Nine impenetrable particles of unequal masses

Point particles of masses 1, 2, 2, 4, 1, 2, 4, 4 and 4 keep that order in a hard box of length 1. H = −Σ(1/mᵢ)∂ᵢ², and ψ vanishes at every contact, so this is a billiard in a 9-simplex. Bound its ground energy E, in units of π².

Bounds are rounded outwards (lower ones down, upper ones up). Percentages come from the printed bounds.

Equal masses m are free fermions with E = 285/m, and adding mass lowers E, so 285/4 ≤ E ≤ 285.

Let s₀, …, s₉ be the gaps. Their product φ is positive, and its local energy Hφ/φ, whose minimum is a lower bound (Barta), is 2/(s₀s₁) + 1/(s₁s₂) + 1/(s₂s₃) + 1/(2s₃s₄) + 2/(s₄s₅) + 1/(s₅s₆) + 1/(2s₆s₇) + 1/(2s₇s₈) + 1/(2s₈s₉). Apply AM–GM with the weights (8, 4, 5, 3, 7, 4, 3, 3, 5)/42. The resulting monomial is least at s = (8, 12, 9, 8, 10, 11, 7, 6, 8, 5)/84, so π²E ≥ 8×42³/(5⁵·6⁶·7¹⁴·8⁴⁰·9⁹·10¹⁵·11¹¹·12²¹·20⁵)^(1/42), or E ≥ 81.94.

Dropping the kinetic energy of every (k + 1)-th particle turns it into a wall that may stand anywhere. A block between walls costs e/length², and by Hölder the blocks together cost at least (Σ∛e)³. Unequal blocks are triangles and tetrahedra, certified by finite elements. Their e and all cube roots are rounded down.

k | frozen particles | blocks' masses and e | cost
1 | 1, 3, 5, 7, 9 | (2) 1/2; (4) 1/4; (2) 1/2; (4) 1/4 | (0.793 + 0.629 + 0.793 + 0.629)³ ≥ 23.00
1 | 2, 4, 6, 8 | (1) 1; (2) 1/2; (1) 1; (4) 1/4; (4) 1/4 | (1 + 0.793 + 1 + 0.629 + 0.629)³ ≥ 66.47
2 | 1, 4, 7 | (2, 2) 5/2; (1, 2) 3.643; (4, 4) 5/4 | (1.357 + 1.538 + 1.077)³ ≥ 62.66
2 | 2, 5, 8 | (1) 1; (2, 4) 1.821; (2, 4) 1.821; (4) 1/4 | (1 + 1.221 + 1.221 + 0.629)³ ≥ 67.46
2 | 3, 6, 9 | (1, 2) 3.643; (4, 1) 2.812; (4, 4) 5/4 | (1.538 + 1.411 + 1.077)³ ≥ 65.25
3 | 1, 5, 9 | (2, 2, 4) 5.629; (2, 4, 4) 4.581 | (1.778 + 1.660)³ ≥ 40.63
3 | 2, 6 | (1) 1; (2, 4, 1) 7.895; (4, 4, 4) 7/2 | (1 + 1.991 + 1.518)³ ≥ 91.67
3 | 3, 7 | (1, 2) 3.643; (4, 1, 2) 7.369; (4, 4) 5/4 | (1.538 + 1.945 + 1.077)³ ≥ 94.81
3 | 4, 8 | (1, 2, 2) 9.163; (1, 2, 4) 7.518; (4) 1/4 | (2.092 + 1.958 + 0.629)³ ≥ 102.4

Each particle moves in k of its k + 1 rows, so E ≥ 23.00 + 66.47 ≥ 89.47, E ≥ (62.66 + 67.46 + 65.25)/2 ≥ 97.68 and E ≥ (40.63 + 91.67 + 94.81 + 102.4)/3 ≥ 109.8. From above, try Πsᵃ, with a power a for each gap.

gap | adjacent Σ1/m | a | Σ(1/m)/(2a − 1) | mean s
s₀ | 1 | 3/2 | 1/2 | 4/39.5 = 0.101
s₁ | 1 + 1/2 = 3/2 | 7/4 | 3/5 | 4.5/39.5 = 0.114
s₂ | 1/2 + 1/2 = 1 | 3/2 | 1/2 | 4/39.5 = 0.101
s₃ | 1/2 + 1/4 = 3/4 | 3/2 | 3/8 | 4/39.5 = 0.101
s₄ | 1/4 + 1 = 5/4 | 7/4 | 1/2 | 4.5/39.5 = 0.114
s₅ | 1 + 1/2 = 3/2 | 7/4 | 3/5 | 4.5/39.5 = 0.114
s₆ | 1/2 + 1/4 = 3/4 | 3/2 | 3/8 | 4/39.5 = 0.101
s₇ | 1/4 + 1/4 = 1/2 | 5/4 | 1/3 | 3.5/39.5 = 0.089
s₈ | 1/4 + 1/4 = 1/2 | 5/4 | 1/3 | 3.5/39.5 = 0.089
s₉ | 1/4 | 1 | 1/4 | 3/39.5 = 0.076

With Σ(2a + 1) = 39.5 and the fourth column's sum, Dirichlet's integral gives π²E ≤ 38.5×37.5×(131/30)/4. A polynomial factor improves on it:

degree | terms | E ≤ | excess over 109.8 | time
0 | 1 | 159.7 | 45% | 7 ms
1 | 10 | 157.7 | 44% | 8 ms
2 | 55 | 145.8 | 33% | 10 ms
3 | 220 | 142.3 | 30% | 80 ms

So 109.8 ≤ E ≤ 142.3, where the lower bound is that of k = 3. The last trial state has the mean gaps (0.105, 0.121, 0.107, 0.098, 0.115, 0.121, 0.097, 0.084, 0.084, 0.068).